Testing the largest local energy for a well between two plateaus

(a) A particle on the line has H = −d²/dx² + V with V = 4 tanh⁴x + tanh³x (ħ²/2m = 1). E₀ is its lowest energy. Put t = tanh x ∈ (−1, 1), so that t′ = 1 − t² and V = 4t⁴ + t³, which tends to 3 on the left and 5 on the right. Let φ > 0 have −φ′/φ = W, where W = 2t + 1/2. Prove or refute the claim E₀ ≤ sup Hφ/φ.
(b) A particle on the line has H = −d²/dx² + V with V = 12 tanh⁴x + tanh³x (ħ²/2m = 1). Put t = tanh x ∈ (−1, 1), so that t′ = 1 − t² and V = 12t⁴ + t³, which tends to 11 on the left and 13 on the right. Let φ > 0 have −φ′/φ = W, where W = 3t. The rest is as in (a).
(c) A particle on the line has H = −d²/dx² + V with V = 20 tanh⁴x + tanh³x (ħ²/2m = 1). Put t = tanh x ∈ (−1, 1), so that t′ = 1 − t² and V = 20t⁴ + t³, which tends to 19 on the left and 21 on the right. Let φ > 0 have −φ′/φ = W, where W = 4t. The rest is as in (a).

Bounds are rounded outwards (lower ones down, upper ones up). Gaps and percentages come from the rounded numbers as printed.

(a) The local energy is U = Hφ/φ = V + W′ − W². Here
  W′ = 2 − 2t² and W² = 4t² + 2t + 1/4
  U = 4t⁴ + t³ − 6t² − 2t + 7/4
  23/12 − U = −4t⁴ − t³ + 6t² + 2t + 1/6 = (t + 1/6)²[(t + 1)(13/3 − 4t) + 119/72] + (1/72)(t − 1/6)² ≥ 0
so sup U ≤ 23/12 < 1.917. As W runs from −3/2 to 5/2, φ decays and its energy is an average of U, and the claim is true.

The other half of Barta's inequality, E₀ ≥ inf U, holds for any other W too, and needs no decay. With W = kt³ + bt + a, U = −k²t⁶ + (−2bk − 3k + 4)t⁴ + (1 − 2ak)t³ + (−b² − b + 3k)t² − 2abt + b − a², and inf U is largest near a = 0.107, b = 0.996 and k = 0.549. For W = 9t³/16 + t + 1/8,
  W′ = −27t⁴/16 + 11t²/16 + 1 and W² = 81t⁶/256 + 9t⁴/8 + 9t³/64 + t² + t/4 + 1/64
  U = −81t⁶/256 + 19t⁴/16 + 55t³/64 − 5t²/16 − t/4 + 63/64
  U − 9/10 = (t − 1/3)²[(t + 1)[(t + 3/4)²(297/512 − 81t/256) + (1165t/4096 + 7405/24576)] + 7/768] + (157/11520 − 13t/3456) ≥ 0
so E₀ ≥ 9/10 = 0.9.

Upper bound. Take ψ = χ = e^(−x/4) (sech x)^(3/2), so that ψ′/χ = −3t/2 − 1/4. Averaging over the normalized χ², (n + 3)⟨tⁿ⁺¹⟩ = n⟨tⁿ⁻¹⟩ − (1/2)⟨tⁿ⟩, so ⟨t⟩ = −1/6, ⟨t²⟩ = 13/48, ⟨t³⟩ = −3/32 and ⟨t⁴⟩ = 55/384. Then
  kinetic = ⟨9t²/4 + 3t/4 + 1/16⟩ = 39/64 − 1/8 + 1/16 = 35/64
  potential = ⟨4t⁴ + t³⟩ = 55/96 − 3/32 = 23/48
and E₀ ≤ 35/64 + 23/48 = 197/192 < 1.027.

So 0.900 ≤ E₀ ≤ 1.027, a gap of 12% of the zero-point energy (1.02). Numerically (uncertified) E₀ ≈ 1.0135. On the same scale the lower bound misses it by 11%, and the upper bounds 1.917 and 1.027 by 89% and 1.3%.

(b) Here
  W′ = 3 − 3t² and W² = 9t²
  U = 12t⁴ + t³ − 12t² + 3
  4 − U = −12t⁴ − t³ + 12t² + 1 = (1 − t)[(1/4)(t + 2)² + t²(12t + 51/4)] ≥ 0
so sup U ≤ 4. As W runs from −3 to 3, φ decays and its energy is an average of U, and the claim is true.

With W = bt³ + at, U = −b²t⁶ + (−2ab − 3b + 12)t⁴ + t³ + (−a² − a + 3b)t² + a, and inf U is largest near a = 1.66 and b = 1.40. For W = 11t³/8 + 13t/8,
  W′ = −33t⁴/8 + 5t²/2 + 13/8 and W² = 121t⁶/64 + 143t⁴/32 + 169t²/64
  U = −121t⁶/64 + 109t⁴/32 + t³ − 9t²/64 + 13/8
  U − 4685/2916 = (t + 1/3)²[(t − 1/6)²[(t + 1)(121/48 − 121t/64) + 1193/2304] + (t/216 + 6695/82944)] + 5t²/108 ≥ 0
so E₀ ≥ 4685/2916 > 1.606.

Upper bound. Take ψ = χ = (sech x)^(5/2), so that ψ′/χ = −5t/2. Averaging over the normalized χ², (n + 5)⟨tⁿ⁺¹⟩ = n⟨tⁿ⁻¹⟩, so ⟨t²⟩ = 1/6, ⟨t³⟩ = 0 and ⟨t⁴⟩ = 1/16. Then
  kinetic = ⟨25t²/4⟩ = 25/24
  potential = ⟨12t⁴ + t³⟩ = 3/4
and E₀ ≤ 25/24 + 3/4 = 43/24 < 1.792.

So 1.606 ≤ E₀ ≤ 1.792, a gap of 11% of the zero-point energy (1.76). Numerically (uncertified) E₀ ≈ 1.7635. On the same scale the lower bound misses it by 8.9%, and the upper bounds 4.000 and 1.792 by 127% and 1.6%.

(c) Here
  W′ = 4 − 4t² and W² = 16t²
  U = 20t⁴ + t³ − 20t² + 4
  5 − U = −20t⁴ − t³ + 20t² + 1 = (1 − t)[t²(20t + 21) + (t + 1)] ≥ 0
so sup U ≤ 5. As W runs from −4 to 4, φ decays and its energy is an average of U, and the claim is true.

With W = bt³ + at, U = −b²t⁶ + (−2ab − 3b + 20)t⁴ + t³ + (−a² − a + 3b)t² + a, and inf U is largest near a = 2.13 and b = 1.98. For W = 2t³ + 21t/10,
  W′ = −6t⁴ + 39t²/10 + 21/10 and W² = 4t⁶ + 42t⁴/5 + 441t²/100
  U = −4t⁶ + 28t⁴/5 + t³ − 51t²/100 + 21/10
  U − 1502/729 = −4t⁶ + 28t⁴/5 + t³ − 51t²/100 + 289/7290 = (t + 1/3)²[(t + 1)[(t − 1/5)²(61/15 − 4t) + (t − 23/75)² + 43/16875] + 79/810] + 233t²/2700 ≥ 0
so E₀ ≥ 1502/729 > 2.060.

Upper bound. Take ψ = χ = sech³x, so that ψ′/χ = −3t. Averaging over the normalized χ², (n + 6)⟨tⁿ⁺¹⟩ = n⟨tⁿ⁻¹⟩, so ⟨t²⟩ = 1/7, ⟨t³⟩ = 0 and ⟨t⁴⟩ = 1/21. Then
  kinetic = ⟨9t²⟩ = 9/7
  potential = ⟨20t⁴ + t³⟩ = 20/21
and E₀ ≤ 9/7 + 20/21 = 47/21 < 2.239.

So 2.060 ≤ E₀ ≤ 2.239, a gap of 8.1% of the zero-point energy (2.21). Numerically (uncertified) E₀ ≈ 2.2094. On the same scale the lower bound misses it by 6.8%, and the upper bounds 5.000 and 2.239 by 126% and 1.3%.